One electron on the bare nuclei of carbonyl sulfide

The 3 nuclei of COS are fixed by this idealized Z-matrix, in bohr and degrees:
O1
C2 O1 2.2
S3 C2 3.4 O1 180
One nonrelativistic electron in ℝ³ has H = −½Δ − Σ Zᵢ/rᵢ in atomic units. We enclose the deepest levels of this ion, COS²⁹⁺.

Bounds are rounded outwards (lower ones down, upper ones up). Percentages come from the printed numbers.

Near a nucleus Z, the other 2 attract by Φ + U₁ + U₂ + …, where the multipole Uₗ has the angular mean square (Mₗrˡ)²/(2l+1), so M₁ is the field. Its 1s level should be near e = −Z²/2 − Φ. Distances are shown rounded, but all sums use them unrounded.
S3: Φ = 8/5.6 + 6/3.4 ≈ 3.193, so e ≈ −131.193. The fields, 0.52 from C2 and 0.26 from O1, combine to M₁ = 0.774; M₂ = 0.198 and M₃ = 0.053.

Cutting space into disjoint balls and their exterior, with Neumann conditions, lowers every level. For a nucleus alone in a ball of radius d, the slopes of hydrogen's regular s and p solutions at Zd give floors, in units of Z²: S (d = 1) has its first two levels above −0.501×256 and −0.126×256; O (d = 0.7) has no level under −0.503×64; C (d = 0.7) has no level under −0.522×36. In O1's ball the others attract by at most Σ Z/(distance − 0.7) ≈ 6/1.5 + 16/4.9, which rounds up to 7.3. The exterior's potential is harmonic, so it is lowest on some ball's surface. For each ball, here are that attraction, the floors under its first two levels, and the floor under the potential on its surface.
ball | others | first | second | surface
O1 | 7.3 | −39.5 | – | −18.8
C2 | 11.3 | −30.1 | – | −19.9
S3 | 4.3 | −132.6 | −36.6 | −20.3
So at most one level lies under ρ = −39.5, set by O1's first level, and the ground energy is at least −132.6, against −450 for the united atom. The balls tried give no ρ a full hartree above the 1s levels of C and O, so those aren't enclosed.

With that count, Temple's lower bound lies about σ²/(−39.5 − e) under the energy of a trial function with variance σ². A plain 1s has σ² ≈ M₁²/Z² + 9M₂²/2Z⁴ + 45M₃²/Z⁶. The factor 1 + Σ Uₗ(1/(lZ²) + r/((l+1)Z)), over l ≤ L, cancels those multipoles and gains about 9M₁²/4Z⁴ + 15M₂²/2Z⁶ + 525M₃²/8Z⁸.
S3: σ² ≈ 0.774²/256 + 0.198²/14564 + 0.053²/372827 ≈ 0.0023, and with every remainder bounded it is at most 0.0024, costing 0.0024/91.7 = 2.6×10⁻⁵. Polarizing gains 2.1×10⁻⁵ + 1.8×10⁻⁸ + 4.3×10⁻¹¹, and leaves σ² ≤ 2.9×10⁻⁶, 1.2×10⁻⁸, 3.2×10⁻⁹ for L = 1, 2, 3.

Temple's and Ritz's bounds take 60 ms of interval arithmetic. The table has the level's enclosure without polarization, its widths before rounding as L grows, and the best enclosure.
level | near | L=0 | widths at L=1, 2, 3 | best | width/Φ
1 | S3 | [−131.193304, −131.193277] | 3×10⁻⁸, 1×10⁻¹⁰, 4×10⁻¹¹ | [−131.193297905, −131.193297904] | 3×10⁻⁸%

To more digits S3's e is in [−131.1932774, −131.1932773], so level 1 lies between 2.05×10⁻⁵ and 2.07×10⁻⁵ below it. The balls' −132.6 was 1.1% too low.